Temple's inequality for the spin-3/2 XXZ model on an open chain of three sites

The bonds ⟨ij⟩ are 1–2, 2–3. H = Σ J [SᵢˣSⱼˣ + SᵢʸSⱼʸ + Δ SᵢᶻSⱼᶻ], in the sector whose total Sᶻ is N below its maximum. Enclose the lowest eigenvalue E₀ for
  N = 3; J = 4; Δ = 1/2

Bounds on energies and overlaps are rounded outwards (lower ones down, upper ones up). Percentages come from the rounded numbers as printed.

Turn site 2 by π about z, which reverses the sign of the transverse terms (Marshall). Label each site by its number m of steps down from Sᶻ = 3/2, and write each coefficient as ψ times the root of the product of the binomial coefficients C(3, m). No off-diagonal element is positive, so by Perron–Frobenius some ground state is nonnegative and has every symmetry. Up to the site permutation (1 3), the amplitudes (with their weights) are ψ₁ on 300 (2), ψ₂ on 210 (18), ψ₃ on 201 (18), ψ₄ on 120 (18), ψ₅ on 111 (27), ψ₆ on 030 (1). The weight w counts the configurations that share an amplitude, times that product. H is symmetric for the squared norm Σ wψ², and ⟨H⟩ = Σ wψ(Hψ)/Σ wψ². On the amplitudes, H acts as
  (Hψ)₁ = −18ψ₂
  (Hψ)₂ = −2ψ₁ + ψ₂ − 6ψ₃ − 8ψ₄
  (Hψ)₃ = −6ψ₂ − 12ψ₅
  (Hψ)₄ = −8ψ₂ − 2ψ₄ − 12ψ₅ − 2ψ₆
  (Hψ)₅ = −8ψ₃ − 8ψ₄ + ψ₅
  (Hψ)₆ = −36ψ₄ − 9ψ₆

Delete row and column 4. What is left maps (3, 2, 3, 2, 1) to (−36, −22, −36, −22, −9), so none of its levels is below the smallest entry-by-entry ratio of the second vector to the first (Barta). By interlacing, the second level of these equations is at least β = −12. Then ⟨(H − E₀)(H − β)⟩ ≥ 0 gives E₀ ≥ ⟨H⟩ − σ²/(β − ⟨H⟩), for a state of variance σ² with ⟨H⟩ < β (Temple), while E₀ ≤ ⟨H⟩.

ψ = (1, 1, 1, 1, 1, 4) has Hψ = (−18, −15, −18, −30, −15, −72), and
  ⟨ψ|ψ⟩ = 2 + 18 + 18 + 18 + 27 + 16 = 99
  ⟨ψ|Hψ⟩ = −36 − 270 − 324 − 540 − 405 − 288 = −1863
  ⟨Hψ|Hψ⟩ = 648 + 4050 + 5832 + 16200 + 6075 + 5184 = 37989
So ⟨H⟩ = −1863/99 = −207/11 ≤ −18.8181 and σ² = 37989/99 − (1863/99)² ≈ 29.6033. In terms of the three sums, Temple's bound is (β⟨ψ|Hψ⟩ − ⟨Hψ|Hψ⟩)/(β⟨ψ|ψ⟩ − ⟨ψ|Hψ⟩), so E₀ ≥ [−12·(−1863) − 37989]/[−12·99 + 1863] = −23.16.

ψ = (3, 3, 3, 5, 3, 16) has Hψ = (−54, −61, −54, −102, −61, −324), and
  ⟨ψ|ψ⟩ = 18 + 162 + 162 + 450 + 243 + 256 = 1291
  ⟨ψ|Hψ⟩ = −324 − 3294 − 2916 − 9180 − 4941 − 5184 = −25839
  ⟨Hψ|Hψ⟩ = 5832 + 66978 + 52488 + 187272 + 100467 + 104976 = 518013
So ⟨H⟩ = −25839/1291 ≤ −20.0147 and σ² = 518013/1291 − (25839/1291)² ≈ 0.6605. Then E₀ ≥ [−12·(−25839) − 518013]/[−12·1291 + 25839] ≥ −20.0972. This state's squared overlap with the ground state is at least (β − ⟨H⟩)/(β − E₀) (Eckart), and so by the lower bound at least 0.989.

Hence −20.0972 ≤ E₀ ≤ −20.0147, a gap of 0.75% of the trial energy's depth below the best unsymmetrized configuration (at −9). Numerically (uncertified) E₀ ≈ −20.0512, so the lower bound has 56% of the slack.